The order of the low levels of Li₂He⁶⁺ (isosceles triangle with apex angle 90°, R = 1 bohr)

Two electrons move in the continuum around fixed nuclei: Li(1) and Li(2) are each a distance R from He, at an angle of 90°, where R = 1. In atomic units Ĥ = h₁ + h₂ + 1/r₁₂, with h = −∇²/2 − 3/r_Li(1) − 2/r_He − 3/r_Li(2). Energies omit the nuclear repulsion, 2·6/1 + 9/1.4142 ≈ 18.364. The point group is C2v, with Li(1) at (0, 0.71, −0.18), He at (0, 0, 0.53) and Li(2) at (0, −0.71, −0.18). Levels are numbered 1¹A₁, 2¹A₁, … in each sector. How much of their order can be proved?

Bounds are rounded outwards (lower ones down, upper ones up). Gaps come from the printed numbers.

The states of h below −1.52 are counted by the eigenvalues above 1 of its Birman–Schwinger kernel. Expanding that in 1950 Sturmians, with a bound on the rest, shows that eigenvalue number 30 is at most 0.978, so there are only 29: 12×a₁ + 7×b₂ + 7×b₁ + 3×a₂. Gaussian orbitals |i⟩ approximate those, and 5×a₁ + 3×b₂ + a₂ + b₁ more allow for correlation. Bounds on their residuals prove h ≥ Σ eᵢ|i⟩⟨i| − 1.52(1 − P), where P projects on all 39. These are the main ones used below, with their radius about the centre of charge, their mean inverse distance from each kind of centre (which shows where they sit) and their e:

orbital | √⟨r²⟩ | ⟨1/r_Li(1)⟩ | ⟨1/r_He⟩ | e
1a₁ | 0.758 | 1.69 | 1.46 | −9.406
1b₂ | 0.887 | 2.00 | 1.01 | −8.206
2a₁ | 0.919 | 1.21 | 2.12 | −6.325
1b₁ | 1.14 | 0.92 | 0.99 | −4.864
3a₁ | 1.2 | 1.08 | 0.88 | −4.345
4a₁ | 1.6 | 0.79 | 0.72 | −3.869
2b₂ | 1.4 | 0.86 | 0.92 | −3.690
1a₂ | 1.5 | 0.81 | 0.72 | −3.404
3b₂ | 1.9 | 0.75 | 0.59 | −3.256

Without repulsion a configuration has its bare energy, the sum of its e. A state with an electron outside P is only known to lie above −9.406 − 1.52 = −10.926, a ceiling on every bound from these orbitals. Bazley's projection restores part of the repulsion: by Cauchy–Schwarz, 1/r₁₂ is at least the operator that is (Q r₁₂ Q)⁻¹ on a set Q of configurations and 0 elsewhere, so that replacement lowers every level. Here Q holds all 1521 products, and the true Ĥ in the same space gives upper bounds (38 s). Each gap is relative to the level's distance below the one-electron ion at −9.401.

level | leading configuration (uncertified) | its bare energy | lower | upper | gap
1¹A₁ | (1a₁)² 96% | −9.406 − 9.406 = −18.812 | −17.630 | −17.573 | 0.70%
1³B₂ | 1a₁ 1b₂ over 99% | −9.406 − 8.206 = −17.612 | −16.816 | −16.796 | 0.27%
1¹B₂ | 1a₁ 1b₂ 97% | −9.406 − 8.206 = −17.612 | −16.066 | −15.933 | 2.0%
2¹A₁ | (1b₂)² 80% | −8.206 − 8.206 = −16.412 | −15.232 | −15.144 | 1.5%
1³A₁ | 1a₁ 2a₁ over 99% | −9.406 − 6.325 = −15.731 | −14.832 | −14.809 | 0.43%
3¹A₁ | 1a₁ 2a₁ 82% | −9.406 − 6.325 = −15.731 | −14.419 | −14.296 | 2.5%
2³B₂ | 1b₂ 2a₁ 99% | −8.206 − 6.325 = −14.531 | −13.680 | −13.655 | 0.59%
1³B₁ | 1a₁ 1b₁ 99% | −9.406 − 4.864 = −14.270 | −13.467 | −13.433 | 0.84%
2¹B₂ | 1b₂ 2a₁ 92% | −8.206 − 6.325 = −14.531 | −13.464 | −13.386 | 2.0%
1¹B₁ | 1a₁ 1b₁ 97% | −9.406 − 4.864 = −14.270 | −13.349 | −13.271 | 2.0%
2³A₁ | 1a₁ 3a₁ 97% | −9.406 − 4.345 = −13.751 | −12.934 | −12.908 | 0.74%
4¹A₁ | 1a₁ 3a₁ 92% | −9.406 − 4.345 = −13.751 | −12.787 | −12.711 | 2.3%
3³A₁ | 1a₁ 4a₁ 97% | −9.406 − 3.869 = −13.275 | −12.622 | −12.604 | 0.56%
5¹A₁ | 1a₁ 4a₁ 94% | −9.406 − 3.869 = −13.275 | −12.560 | −12.521 | 1.3%
3³B₂ | 1a₁ 2b₂ 95% | −9.406 − 3.690 = −13.096 | −12.375 | −12.350 | 0.85%
1¹A₂ | 1b₂ 1b₁ 65% | −8.206 − 4.864 = −13.070 | −12.342 | −12.317 | 0.86%
1³A₂ | 1b₂ 1b₁ 78% | −8.206 − 4.864 = −13.070 | −12.312 | −12.281 | 1.1%
3¹B₂ | 1a₁ 2b₂ 87% | −9.406 − 3.690 = −13.096 | −12.305 | −12.245 | 2.1%
4³B₂ | 1a₁ 3b₂ 95% | −9.406 − 3.256 = −12.662 | −12.080 | −12.063 | 0.64%
2³A₂ | 1a₁ 1a₂ 77% | −9.406 − 3.404 = −12.810 | −12.080 | −12.040 | 1.5%
4¹B₂ | 1a₁ 3b₂ 87% | −9.406 − 3.256 = −12.662 | −12.054 | −12.024 | 1.1%
2¹A₂ | 1a₁ 1a₂ 62% | −9.406 − 3.404 = −12.810 | −11.984 | −11.897 | 3.5%

The same calculation puts every other level at −11.869 or above, so exactly 12·1 + 10·3 = 42 states lie lower, counting each level's spin and spatial degeneracy. The proved order is 1¹A₁ < 1³B₂ < 1¹B₂ < 2¹A₁ < 1³A₁ < 3¹A₁ < 2³B₂ < {1³B₁, 2¹B₂} < 1¹B₁ < 2³A₁ < 4¹A₁ < 3³A₁ < 5¹A₁ < 3³B₂ < 1¹A₂ < {1³A₂, 3¹B₂} < {4³B₂, 2³A₂, 4¹B₂} < 2¹A₂, with chains of overlapping enclosures in braces. Within braces, 4³B₂ lies below 4¹B₂. Repulsion puts 4¹B₂ below 2¹A₂, although 1a₁ 3b₂ starts 0.148 above 1a₁ 1a₂.

Separate Temple–Lehmann bounds with correlated Gaussians narrow 1¹A₁ to [−17.5767189, −17.5766726], 1³B₂ to [−16.7969212, −16.7969034], 1¹B₂ to [−15.9426654, −15.9426234], 2¹A₁ to [−15.15039, −15.15022] and 3¹A₁ to [−14.30744, −14.30701].

Where one configuration makes up at least half of both a triplet and a singlet of the same symmetry, the best of these enclosures test Hund's rule. The means are those of the pure configuration in each spin:

configuration | levels | ⟨r₁₂⟩ | ⟨1/r₁₂⟩ | singlet − triplet | lower level
1a₁ 1b₂ | 1³B₂, 1¹B₂ | 1.36, 0.750 | 0.816, 1.81 | [0.8542380, 0.8542978] | triplet
1a₁ 2a₁ | 1³A₁, 3¹A₁ | 1.22, 0.989 | 0.933, 1.40 | [0.50156, 0.52499] | triplet
1b₂ 2a₁ | 2³B₂, 2¹B₂ | 1.30, 1.13 | 0.880, 1.21 | [0.191, 0.294] | triplet
1a₁ 1b₁ | 1³B₁, 1¹B₁ | 1.35, 1.20 | 0.857, 1.06 | [0.084, 0.196] | triplet
1a₁ 3a₁ | 2³A₁, 4¹A₁ | 1.35, 1.28 | 0.875, 1.10 | [0.121, 0.223] | triplet
1a₁ 4a₁ | 3³A₁, 5¹A₁ | 1.68, 1.66 | 0.685, 0.793 | [0.044, 0.101] | triplet
1a₁ 2b₂ | 3³B₂, 3¹B₂ | 1.52, 1.50 | 0.779, 0.883 | [0.045, 0.130] | triplet
1b₂ 1b₁ | 1³A₂, 1¹A₂ | 1.36, 1.34 | 0.852, 0.935 | [−0.061, −0.005] | singlet
1a₁ 3b₂ | 4³B₂, 4¹B₂ | 1.92, 1.91 | 0.624, 0.703 | [0.009, 0.056] | triplet
1a₁ 1a₂ | 2³A₂, 2¹A₂ | 1.59, 1.57 | 0.744, 0.817 | [0.056, 0.183] | triplet